Free energy of a spin-1/2 Heisenberg cluster on an open chain of 10

Quantum spins a, b, c, d, e, f, g, h, i, j of size 1/2 have H = ΣJ S·S′ = a·b + c·d + e·f + g·h + i·j − 2 (b·c + d·e + f·g + h·i). With ħ and Boltzmann's constant 1, bound F = −T ln Z at T = 1.

Bounds are rounded outwards (lower ones down, upper ones up), and the gaps between them come from the printed numbers.

There are 2¹⁰ = 1024 states. With X = S(S + 1) = 3/4, the means mₙ of Hⁿ over them are m₁ = 0, m₂ = ΣJ²XX′/3 = (5×(3/4)² + 4×4×(3/4)²)/3 = 63/16 and, with no triangles, m₃ = −ΣJ³XX′/6 = −(5×(3/4)² − 4×8×(3/4)²)/6 = 81/32. Exact integer traces give the next ones as 10725/256, 20865/256, 2960643/4096, 20291019/8192.

Adding angular momenta, a·b ≥ −3/4, −2 b·c ≥ −1/2, c·d ≥ −3/4, −2 d·e ≥ −1/2, e·f ≥ −3/4, −2 f·g ≥ −1/2, g·h ≥ −3/4, −2 h·i ≥ −1/2 and i·j ≥ −3/4, so H ≥ −23/4. Likewise a·b ≤ 1/4, −2 b·c ≤ 3/2, c·d ≤ 1/4, −2 d·e ≤ 3/2, e·f ≤ 1/4, −2 f·g ≤ 3/2, g·h ≤ 1/4, −2 h·i ≤ 3/2 and i·j ≤ 1/4, so H ≤ 29/4.

Z/1024 is the mean over the spectrum of φ(x) = exp(−x), whose derivatives alternate in sign. A Gauss, Radau or Lobatto rule replaces the spectrum by a few weighted nodes with the same first K moments. It fixes none, one or both of those two ends as nodes, and the others are the roots of an orthogonal polynomial. By Hermite's remainder it overestimates Z if it has a node at −23/4, and otherwise underestimates it.
K = 2: Radau gives (63/592) φ(−23/4) + (529/592) φ(63/92) ≈ 33.44 + 0.45, so F ≥ −10.455.
   Radau gives (841/904) φ(−63/116) + (63/904) φ(29/4) ≈ 1.601 + 5×10⁻⁵, so F ≤ −7.402.
K = 3: Lobatto gives 0.06041 φ(−23/4) + 0.9028 φ(27/302) + 0.03678 φ(29/4) ≈ 18.98 + 0.83 + 3×10⁻⁵, so F ≥ −9.918.
   Gauss, from the roots of 112x² − 72x − 441, gives 0.5800 φ((9 − 12√22)/28) + 0.4200 φ((9 + 12√22)/28) ≈ 3.139 + 0.041, so F ≤ −8.088.
K = 4: Radau, from the roots of 44112x² − 76960x − 140409, gives 0.0189042 φ(−23/4) + 0.67865 φ(−1.1136) + 0.3024 φ(2.858) ≈ 5.940 + 2.067 + 0.017, so F ≥ −9.014.
   Radau, from the roots of 59088x² + 23296x − 199377, gives 0.463050 φ(−2.04459) + 0.5261 φ(1.650) + 0.01082 φ(29/4) ≈ 3.5775 + 0.1010 + 8×10⁻⁶, so F ≤ −8.233.
K = 5: Lobatto, from the roots of x² − 0.6011x − 3.285, gives 0.010565 φ(−23/4) + 0.5684 φ(−1.537) + 0.4143 φ(2.138) + 0.006704 φ(29/4) ≈ 3.319 + 2.643 + 0.049 + 5×10⁻⁶, so F ≥ −8.726.
   Gauss, from the roots of x³ − 1.801x² − 9.482x + 4.561, gives 0.29063 φ(−2.5730) + 0.5863 φ(0.4520) + 0.1231 φ(3.922) ≈ 3.809 + 0.373 + 0.002, so F ≤ −8.362.
K = 6: Radau, from the roots of x³ − 3.1248x² − 7.1729x + 8.7739, gives 0.004103 φ(−23/4) + 0.38890 φ(−2.1407) + 0.5239 φ(0.9497) + 0.08307 φ(4.316) ≈ 1.289 + 3.308 + 0.203 + 0.001, so F ≥ −8.501.
   Radau, from the roots of x³ − 0.28080x² − 8.8825x − 0.56920, gives 0.2230 φ(−2.809) + 0.5705 φ(−0.06424) + 0.2037 φ(3.154) + 0.002842 φ(29/4) ≈ 3.700 + 0.608 + 0.009 + 2×10⁻⁶, so F ≤ −8.394.

Twenty traces took 0.8 s. Gaps are relative to −T ln 1024 − F, which is 1.49 at the last row's midpoint, and some odd K are skipped.
K | F ≥ | F ≤ | gap
6 | −8.501 | −8.394 | 7.2%
7 | −8.450 | −8.412 | 2.6%
8 | −8.4272 | −8.4175 | 0.65%
9 | −8.4226 | −8.4197 | 0.19%
10 | −8.42089 | −8.42022 | 0.045%
12 | −8.420462 | −8.420433 | 0.0019%
14 | −8.42044685 | −8.42044602 | 5.6×10⁻⁵%
For the lower bound at K = 6, the floor −4.71 from a certified diagonalization gives −8.464.

Lieb's coherent-state bounds put Z/1024 between those of classical spins of lengths S and S + 1. On this tree they are products of sinh(u)/u over bonds, where u is |J|/T times the two lengths. The shorter spins have u = 1/4 (×5), 1/2 (×4) and the longer ones 9/4 (×5), 9/2 (×4), so −19.82 ≤ F ≤ −7.14.

The susceptibility has χT = tr M²e^(−H/T)/Z, with M = ΣSᶻ. The same rules bound that trace, on the spectrum weighted by M², and it is divided by the opposite bound on Z. The mean of M² over all states is ΣX/3 = 5/2, that of M²H is (2/9)ΣJXX′ = −3/8, and higher powers of H give 241/32, 225/128, 30533/512, 164557/2048. With K = 12:
T | F ≥ | F ≤ | χT ≥ | χT ≤
4 | −28.190 | −28.189 | 2.523 | 2.524
2 | −14.728 | −14.727 | 2.428 | 2.429
1 | −8.421 | −8.420 | 2.049 | 2.050
1/2 | −5.76 | −5.74 | 1.22 | 1.27
1/4 | −5.20 | −4.76 | 0.08 | 3.42